The best shape of cluster for the t–J model on the diamond-decorated square lattice at n = 4/5

Spin-½ electrons move on an infinite two-dimensional lattice with sites A, B, C, D and E in each cell, and the operators c are projected so that no site is doubly occupied. Each cell's bonds, with the far end's cell offset in brackets, are A–B, A–C, A–D, A–E, B–A(1,0), C–A(1,0), D–A(0,1), E–A(0,1). Coordination numbers are 8 for A, and 2 for B, C, D and E.

  H = Σ_bonds [−t T_ij + J(S_i·S_j − (1/4) n_i n_j)],

with T_ij = Σ_σ (c†_iσ c_jσ + h.c.), n_i = n_i↑ + n_i↓ and S_i the spin at i. Here t = 1 and J = 1. There are n = 4/5 electrons per site, or 4 per cell, and e is the ground-state energy per site.

Which of these clusters of seven sites gives the highest lower bound on e? Sites are named by position, so B10 is site B of cell (1,0).
  (a) A01 B01 A10 D10 A11 B11 A21
  (b) A01 B01 A10 D10 A11 B11 D11
  (c) A00 B00 C00 D00 A01 B01 A11
  (d) A01 B01 D01 D10 A11 D11 E11
  (e) B01 C01 D10 E10 A11 B11 C11
  (f) A00 B00 C00 D00 A01 A10 D10
  (g) A00 B00 C00 D00 E00 A01 B01
  (h) A01 B01 C01 D10 E10 A11 D11
  (i) A00 B00 C00 D00 E00 A01 A10

Bounds are rounded outwards (lower ones down, upper ones up). Gaps come from the printed numbers.

Averaging a ground state over the lattice's symmetries keeps its energy and gives equivalent terms equal means. The equivalent sites are B ~ C ~ D ~ E. So if a cluster operator h has the same total coefficient, for each type of term, as one cell of H − μ Σ n_i, then 5e − 4μ = ⟨h⟩, which is at least the lowest level λ of h over all sectors of particle number and Sᶻ. Each bound has its own best μ, and a cluster's means refer to a mixture of the lowest states of h with the right density. A cell has eight bonds, so with the sites numbered as listed, equal weights are:
cluster | bonds | shape | weight of a bond | of a site (A, B)
(a) | 12 25 34 45 56 67 | tree | 4/3 | 1/4, 4/3
(b) | 12 25 34 45 56 57 | tree | 4/3 | 1/3, 1
(c) | 12 13 14 45 56 67 | tree | 4/3 | 1/3, 1
(d) | 12 13 25 45 56 57 | tree | 4/3 | 1/2, 4/5
(e) | 15 25 35 45 56 57 | star | 4/3 | 1, 2/3
(f) | 12 13 14 26 36 45 67 | 4-ring, three dangling sites | 8/7 | 1/3, 1
(g) | 12 13 14 15 46 56 67 | 4-ring, three dangling sites | 8/7 | 1/2, 4/5
(h) | 12 13 26 36 46 56 67 | 4-ring, three dangling sites | 8/7 | 1/2, 4/5
(i) | 12 13 14 15 27 37 46 56 | two 4-rings | 1 | 1/3, 1

Upper bounds come from trial states. Uncorrelated sites, filled at random, have energy −0.256. A Fermi sea with one fixed spin direction on each site in a doubled cell (a net spin of 0.20 per site, densities that differ by up to 0.88 on equivalent sites) gives e ≤ −0.7127. Separate strips holding 11/12 of the bonds, in matrix-product states of bond dimension 120, give e ≤ −0.8251. A gap is the distance from a lower bound to −0.8251, relative to the energy −0.256 + 0.8251 = 0.5691 gained over the uncorrelated sites.

Each bound is at its best μ. N lists the particle numbers in one optimal mixture, with uncertified probabilities.
cluster | equal weights | optimized weights | gap | N | seconds
(a) | −1.3294 | −1.2270 | 71% | 5 (0.48), 6 (0.52) | 0.3
(b) | −1.2574 | −1.1183 | 52% | 5 (0.52), 6 (0.48) | 0.3
(c) | −1.2900 | −1.2371 | 72% | 5 (0.48), 6 (0.52) | 0.3
(d) | −1.2204 | −1.1219 | 52% | 4 (0.01), 5 (0.43), 6 (0.56) | 0.5
(e) | −0.9736 | −0.9736 | 26% | 4 (0.17), 6 (0.83) | 0.3
(f) | −1.1985 | −1.1418 | 56% | 4 (0.19), 5 (0.20), 6 (0.45), 7 (0.16) | 0.3
(g) | −1.1347 | −1.0962 | 48% | 4 (0.05), 5 (0.35), 6 (0.57), 7 (0.03) | 0.2
(h) | −1.1118 | −1.0312 | 36% | 4 (0.07), 5 (0.31), 6 (0.62) | 0.3
(i) | −1.1543 | −1.0819 | 45% | 4 (0.28), 6 (0.62), 7 (0.10) | 0.1

Cluster (e) is best either way. More bonds do not settle it: (i) has 8, against 6 in (e). Reweighting helps (b) most, by 0.1391.

The weights of (c), at μ = 0.64, round to
  h = −4.12(T_12 + T_13)/2 − 2.47 T_14 − 0.87 T_45 − 0.39 T_56 − 0.15 T_67 + 4.74(S_1·S_2 + S_1·S_3)/2 + 2.67 S_1·S_4 + 0.35 S_4·S_5 + 0.15 S_5·S_6 + 0.09 S_6·S_7 − 1.49(n_1 n_2 + n_1 n_3)/2 − 0.01 n_1 n_4 − 0.08 n_4 n_5 − 0.37 n_5 n_6 − 0.05 n_6 n_7 − 0.49 n_1 − 0.16 n_5 + 0.01 n_7 − 0.66(n_2 + n_3)/2 − 1.93 n_4 + 0.03 n_6.
With 0, 1, 2, … electrons the lowest levels are about 0.00, −4.73, −7.52, −8.30, −8.67, −8.746, −8.746, −8.54. The proved minimum gives e ≥ [−8.7463 + 0.64 × 4]/5 ≥ −1.2373. A separate certificate, not shown, has less rounded coefficients, and its own minimum over all particle numbers gives −1.2371.

The weights of (h), at μ = 0.31, round to
  h = −0.65(T_12 + T_13)/2 − 3.57(T_26 + T_36)/2 − 3.78(T_46 + T_56 + T_67)/3 + 0.15(S_1·S_2 + S_1·S_3)/2 + 3.19(S_2·S_6 + S_3·S_6)/2 + 4.66(S_4·S_6 + S_5·S_6 + S_6·S_7)/3 + 0.16(n_1 n_2 + n_1 n_3)/2 − 1.58(n_2 n_6 + n_3 n_6)/2 − 0.58(n_4 n_6 + n_5 n_6 + n_6 n_7)/3 − 0.49 n_1 + 0.18 n_6 − 0.85(n_2 + n_3)/2 − 0.39(n_4 + n_5 + n_7)/3.
The levels are about 0.00, −3.43, −5.52, −6.06, −6.397, −6.397, −6.397, −6.352. The proved minimum gives e ≥ [−6.3973 + 0.31 × 4]/5 ≥ −1.0315. A separate certificate with less rounded coefficients gives −1.0312.

For (e) the weights, at μ = 0.03, round to
  h = −8(T_15 + T_25 + T_35 + T_45 + T_56 + T_57)/6 + 8(S_1·S_5 + S_2·S_5 + S_3·S_5 + S_4·S_5 + S_5·S_6 + S_5·S_7)/6 − 2(n_1 n_5 + n_2 n_5 + n_3 n_5 + n_4 n_5 + n_5 n_6 + n_5 n_7)/6 − 0.03 n_5 − 0.12(n_1 + n_2 + n_3 + n_4 + n_6 + n_7)/6.
The levels are about 0.00, −3.29, −4.981, −4.981, −4.988, −4.983, −4.988, −4.82. The proved minimum gives e ≥ [−4.9879 + 0.03 × 4]/5 ≥ −0.9736.

The gap 0.1485 of (e) splits among the terms of H by the difference of their uncertified means:
term | coefficient per site | mean in the bound | in the best trial state | part of the gap
T_ij | −1.6 | 0.391 | 0.188 | 0.325
S_i·S_j | 1.6 | −0.085 | −0.164 | −0.126
n_i n_j | −0.4 | 0.530 | 0.654 | −0.050

Two shapes can share H, each adding its own λ. Pairing (e) with (i) gives −0.9731, and pairing it with (a), (b), (c), (d), (f), (g) or (h) gains nothing at this precision.

Result: −0.9731 ≤ e ≤ −0.8251, a gap of 26%. The lower bound comes from pairing (e) with (i), by a separate certificate that is not shown. The best mean-field energy found, −0.7127, is too high by 0.1124 to 0.2604.

With J set to zero, the optimized bounds become (a) −0.6956, (b) −0.6895, (c) −0.7101, (d) −0.6973, (e) −0.6665, (f) −0.6864, (g) −0.6755, (h) −0.6623 and (i) −0.6710, so now (h) is best.